A rotating quantum dot: 3 spin-polarized electrons with angular momentum 5 at coupling 1/2

In the 2D continuum and in oscillator units, 3 spin-polarized electrons have H = Σ (pᵢ² + rᵢ²)/2 + Σ 1/(2rᵢⱼ), with three pairs. Bound the lowest energy E with total angular momentum 5.

Final and intermediate bounds are rounded outwards (lower ones down, upper ones up), with their coefficients rounded in the safe direction. Gaps come from the printed bounds.

1. No repulsion. Angular momentum 5 takes at least 5 quanta, so E ≥ 5 + 3 = 8.

2. A tangent. 1/r is convex in r², so 1/r ≥ 3/(2d) − r²/(2d³) for any d > 0, which leaves a solvable oscillator. The sum of rᵢⱼ² is the particle number times the sum of squared distances from the centre of mass, so only the relative modes soften, to a frequency Ω. Here Ω² = 1 − 1.5/d³ and the constant is 2.25/d. The 5 quanta cost 1 each in the centre of mass and Ω < 1 otherwise, so with zero-point motion the oscillators give at least 1 + 7Ω. At and near the optimized d:
d = 2.4: Ω = √(1 − 1.5/2.4³) ≥ 0.9441 and E ≥ 1 + 7·0.9441 + 2.25/2.4 = 8.5462
d = 2.7: Ω = √(1 − 1.5/2.7³) ≥ 0.9611 and E ≥ 1 + 7·0.9611 + 2.25/2.7 ≥ 8.5610
d = 3.4: Ω = √(1 − 1.5/3.4³) ≥ 0.9807 and E ≥ 1 + 7·0.9807 + 2.25/3.4 ≥ 8.5266

3. The hyperradius. With ρ² = Σ rᵢⱼ²/3, convexity bounds the repulsion by g/ρ, where g = (1/2)·3^(3/2)/√3 = 1.5. States with exactly 5 quanta have densities ρʲexp(−ρ²) with j ≤ 13, so ⟨ρ⟩ ≤ Γ(15/2)/Γ(7) ≤ 2.5990, and the others lie at least 2 higher. By Bazley's projection, E ≥ 8 + min(1.5/2.5990, 2) ≥ 8.5771.

4. A determinant. Fill the unit oscillator's orbitals, labelled by right and left circular quanta: (0,0) (2,0) (3,0) for all spins parallel. The pair distribution follows from the form factors ⟨a|e^(ik·r)|b⟩, quoted without e^(−x/2), where x = k²/2. Each mode contributes the Laguerre polynomial Lₙ(y) on the diagonal, and the squared modulus (m!/n!)y^(n−m)[Lₘ^(n−m)(y)]² between m < n quanta, with y = x/2. The squared form factors between different orbitals are x²/8 for (0,0)(2,0); x³/48 for (0,0)(3,0); 3x/2 − 3x²/2 + x³/2 − x⁴/16 + x⁵/384 for (2,0)(3,0).
The diagonal form factors sum to 3 − 5x/2 + x²/2 − x³/48, whose square is 9 − 15x + 37x²/4 − 21x³/8 + 17x⁴/48 − x⁵/48 + x⁶/2304.
Exchange removes the sum of all squared moduli, 3 − 2x + 3x²/2 − 3x³/8 + 3x⁴/32 − x⁵/96 + x⁶/2304.
Halving the rest, Σ⟨e^(ik·rᵢⱼ)⟩ = (3 − 13x/2 + 31x²/8 − 9x³/8 + 25x⁴/192 − x⁵/192)e^(−x). By Fourier transformation, xʲe^(−x) adds to ⟨rˢ⟩ the Gaussian's value times (−s/2)(1 − s/2)…(j − 1 − s/2).
In Σ⟨1/rᵢⱼ⟩ the powers of x count as 1, 1/2, 3/4, 15/8, … times √(π/2), which gives (3 − 13/4 + 93/32 − 135/64 + 875/1024 − 315/2048)·√(π/2) ≤ 1.5636.
Its centre of mass isn't in the ground state, so the determinant is kept whole, with the oscillator energy 8, half of it kinetic.

5. The upper bound. Stretching that state by t gives ⟨H⟩ ≤ 4/t² + 4t² + 0.7818/t. At t = 1.024, E ≤ 8.7725.

Result: 8.5771 ≤ E ≤ 8.7725. Relative to the trial energy's rise above step 1, 0.7725, the gaps are 27.4% (tangent) and 25.3% (hyperradius).

The single tangent and the same determinant at other couplings, with gaps relative to the upper bound's rise above 8:
Coupling 0.1: 8.11316 ≤ 1 + 7·√(1 − 0.3/2.66³) + 0.45/2.66 ≤ E ≤ 4(1.005² + 1/1.005²) + 0.15636/1.005 ≤ 8.15599, a gap of 27.5%
Coupling 0.3: 8.33809 ≤ 1 + 7·√(1 − 0.9/2.7³) + 1.35/2.7 ≤ E ≤ 4(1.015² + 1/1.015²) + 0.46908/1.015 ≤ 8.46570, a gap of 27.4%
Coupling 0.75: 8.8377 ≤ 1 + 7·√(1 − 2.25/2.7³) + 3.375/2.7 ≤ E ≤ 4(1.036² + 1/1.036²) + 1.1727/1.036 ≤ 9.1520, a gap of 27.3%
Coupling 1.25: 9.3830 ≤ 1 + 7·√(1 − 3.75/2.8³) + 5.625/2.8 ≤ E ≤ 4(1.06² + 1/1.06²) + 1.9545/1.06 ≤ 9.8983, a gap of 27.1%
Coupling 2.5: 10.7044 ≤ 1 + 7·√(1 − 7.5/2.9³) + 11.25/2.9 ≤ E ≤ 4(1.11² + 1/1.11²) + 3.909/1.11 ≤ 11.6966, a gap of 26.8%

Second case. 3 electrons (2 up, 1 down) have H = Σ (pᵢ² + rᵢ²)/2 + Σ 1/(2rᵢⱼ), with three pairs.

1. No repulsion. As in the last case.

2. A tangent. As in the last case.

3. The hyperradius. As in the last case.

4. A determinant. Fill the unit oscillator's orbitals, labelled by right and left circular quanta: (0,0) (1,0) for spin up; (4,0) for spin down. The squared form factors between different orbitals are x/2 for (0,0)(1,0).
The diagonal form factors sum to 3 − 5x/2 + 3x²/4 − x³/12 + x⁴/384, whose square is 9 − 15x + 43x²/4 − 17x³/4 + 191x⁴/192 − 53x⁵/384 + 25x⁶/2304 − x⁷/2304 + x⁸/147456.
Exchange removes the sum of all squared moduli, 2 + x²/4 (spin up) and 1 − 4x + 11x²/2 − 19x³/6 + 173x⁴/192 − 13x⁵/96 + 25x⁶/2304 − x⁷/2304 + x⁸/147456 (spin down).
Halving the rest, Σ⟨e^(ik·rᵢⱼ)⟩ = (3 − 11x/2 + 5x²/2 − 13x³/24 + 3x⁴/64 − x⁵/768)e^(−x).
In Σ⟨1/rᵢⱼ⟩ the powers of x count as 1, 1/2, 3/4, 15/8, … times √(π/2), which gives (3 − 11/4 + 15/8 − 65/64 + 315/1024 − 315/8192)·√(π/2) ≤ 1.7278.
Its centre of mass isn't in the ground state, so the determinant is kept whole, with the oscillator energy 8, half of it kinetic.

5. The upper bound. Stretching that state by t gives ⟨H⟩ ≤ 4/t² + 4t² + 0.8639/t. At t = 1.027, E ≤ 8.8526.

Result: 8.5771 ≤ E ≤ 8.8526. Relative to the trial energy's rise above step 1, 0.8526, the gaps are 34.2% (tangent) and 32.3% (hyperradius).

The single tangent and the same determinant at other couplings, with gaps relative to the upper bound's rise above 8:
Coupling 0.1: 8.11316 ≤ 1 + 7·√(1 − 0.3/2.66³) + 0.45/2.66 ≤ E ≤ 4(1.005² + 1/1.005²) + 0.17278/1.005 ≤ 8.17232, a gap of 34.3%
Coupling 0.3: 8.3380 ≤ 1 + 7·√(1 − 0.9/2.7³) + 1.35/2.7 ≤ E ≤ 4(1.016² + 1/1.016²) + 0.51834/1.016 ≤ 8.5143, a gap of 34.3%
Coupling 0.75: 8.8377 ≤ 1 + 7·√(1 − 2.25/2.7³) + 3.375/2.7 ≤ E ≤ 4(1.04² + 1/1.04²) + 1.29585/1.04 ≤ 9.2707, a gap of 34.1%
Coupling 1.25: 9.3830 ≤ 1 + 7·√(1 − 3.75/2.8³) + 5.625/2.8 ≤ E ≤ 4(1.07² + 1/1.07²) + 2.15975/1.07 ≤ 10.0919, a gap of 33.9%
Coupling 2.5: 10.7044 ≤ 1 + 7·√(1 − 7.5/2.9³) + 11.25/2.9 ≤ E ≤ 4(1.13² + 1/1.13²) + 4.3195/1.13 ≤ 12.0628, a gap of 33.4%

Those upper bounds use this case's own determinant. H doesn't involve spin, so every level of the more polarized first case also occurs here, and its upper bounds carry over. At coupling 1/2 that improves 8.8526 to E ≤ 8.7725.